Hydrogen in a hard sphere with a square-planar field and a magnetic field

In atomic units and without spin, H = ½(p + A)² − 1/r + 20(x⁴ − 6x²y² + y⁴), with A = 2(−y, x, 0), in the continuum ball r < 1, with ψ = 0 at its wall. Enclose E, the lowest level with L_z ≡ 2 mod 4 and even parity in z. Levels are counted within that sector.

Bounds are rounded outwards (lower ones and floors down, upper ones up). Gaps come from the printed numbers.

Split off U = 20(x⁴ − 6x²y² + y⁴) + 2(x² + y²), which is at least −20 in the ball. The rest, including 2L_z, separates, and local energies bound its first levels:
level | orbital (m) | at least | with U = −20
1 | 3d (−2) | 10.96 | −9.04
2 | 3d (2) | 18.96 | −1.04
3 | 5g (−2) | 28.03 | 8.03
4 | 4d (−2) | 35.31 | 15.31
5 | 5g (2) | 36.03 | 16.03
6 | 7i (−6) | 41.91 | 21.91
7 | 4d (2) | 43.31 | 23.31

Try f = r²(1 − r)Y(2, −2), where Y(ℓ, m) are normalized spherical harmonics with Condon–Shortley signs.
  (x⁴ − 6x²y² + y⁴)Y(2, −2) = r⁴[(8/21)Y(2, 2) − (16√3/231)Y(4, 2) + (0.017970)Y(6, 2) + (4√10010/1001)Y(6, −6)], and ⟨r⁴⟩ = 42/143.
  (x² + y²)Y(2, −2) = r²[(6/7)Y(2, −2) − (2√3/21)Y(4, −2)], and ⟨r²⟩ = 28/55.
With ⟨½p²⟩ = 18 and ⟨1/r⟩ = 3/2, E ≤ 18 − 1.5 − 4 + 48/55 ≤ 13.38, and the variance is 154.1. Temple's bound E ≥ ⟨H⟩ − variance/(ρ − ⟨H⟩) needs a floor ρ under level 2 but above ⟨H⟩, and −1.04 is too low.

To raise it, replace U by sU − 20(1 − s), so that every level rises with s. A floor ρ for one level then stays valid at larger s. There, each negative root of (H − ρ)v = μ(H − ρ)²v in a basis gives a floor ρ + 1/μ for one of the levels below (Lehmann). With 200 polynomials, and each s chosen beforehand from their Ritz values:
s | floor used | new floors, from level 1 | seconds, given the matrices
0.05 | 23.31 for level 7 | −8.00, 0.00, 9.06, 16.34, 17.06, 22.96 | 0.01
0.3 | 22.96 for level 6 | −2.86, 5.20, 14.18, 21.40, 22.25 | 0.01
0.6 | 21.40 for level 4 | 3.21, 11.45, 20.27 | 0.01
1 | 20.27 for level 3 | 11.17, 19.80 | 0.01
With ρ = 19.80 as the floor for level 2, the single function f gives E ≥ 13.373 − 154.1/6.427 ≥ −11. Four orthogonal functions, each normalized, do better:
function | row of H | row of H² | coefficient
r²(1 − r)Y(2, 2) | 21.3727, 2.2378, 1.3882, 0 | 610.873, 104.024, 144.420, 12.622 | −4
r²(1 − r)Y(2, −2) | 2.2378, 13.3727, 7.1914, 2.8103 | 104.024, 332.909, 797.195, 228.576 | 50
r²(1 − r)(r − 7/10)Y(2, −2) | 1.3882, 7.1914, 43.1308, 2.7120 | 144.420, 797.195, 3588.335, 403.068 | −11
r⁶(1 − r)Y(6, −6) | 0, 2.8103, 2.7120, 56.0957 | 12.622, 228.576, 403.068, 6285.057 | −1
That mixture has ⟨H⟩ ≈ 30143.7713/2638 ≈ 11.4268, ⟨H²⟩ ≈ 362815.792/2638 ≈ 137.534 and variance 6.96, so 10.59 ≤ E ≤ 11.43.

Lehmann's lower bound is Temple's for the best mixture. Here it and Ritz's upper bound use polynomials in r, x, y and z that vanish at the wall, and Δ ≈ 8.63 is the distance to level 2.
degree | functions | Lehmann from 19.80 | Ritz | gap/Δ | seconds, given the matrices
3 | 2 | −7 | 13 | 2.3 | 0.004
4 | 4 | 10.53 | 11.37 | 0.097 | 0.003
5 | 8 | 10.62 | 11.34 | 0.083 | 0.005
6 | 12 | 10.76 | 11.33 | 0.066 | 0.003
7 | 20 | 10.86 | 11.22 | 0.042 | 0.005
9 | 40 | 11.1680 | 11.1770 | 0.0010 | 0.005
11 | 70 | 11.1711 | 11.1764 | 6.1e-4 | 0.007
13 | 112 | 11.176096 | 11.176124 | 3.2e-6 | 0.009
16 | 200 | 11.1761200 | 11.1761223 | 2.7e-7 | 0.02
The first floor, −1.04, is below E itself.

The best function has ⟨x⁴ − 6x²y² + y⁴⟩ ≈ −0.0524 (f has 0) and ⟨x² + y²⟩ ≈ 0.378 (f has 0.436), and its largest weights are 0.9563 on Y(2, −2), 0.0385 on Y(2, 2), 0.0045 on Y(6, −6), 5.4e-4 on Y(4, 2) and 8.9e-5 on Y(6, 6) (uncertified).

Scaling the applied fields:
factor | steps in s | level 2's floor before | after | lower | upper
0.1 | 1 | 13.36 | 15.40 | 14.5395 | 14.5396
0.3 | 1 | 10.16 | 16.31 | 13.7164 | 13.7165
0.7 | 2 | 3.76 | 18.25 | 12.2008 | 12.2009
1 | 4 | −1.04 | 19.80 | 11.1761 | 11.1762
1.3 | 7 | −5.84 | 21.41 | 10.2428 | 10.2429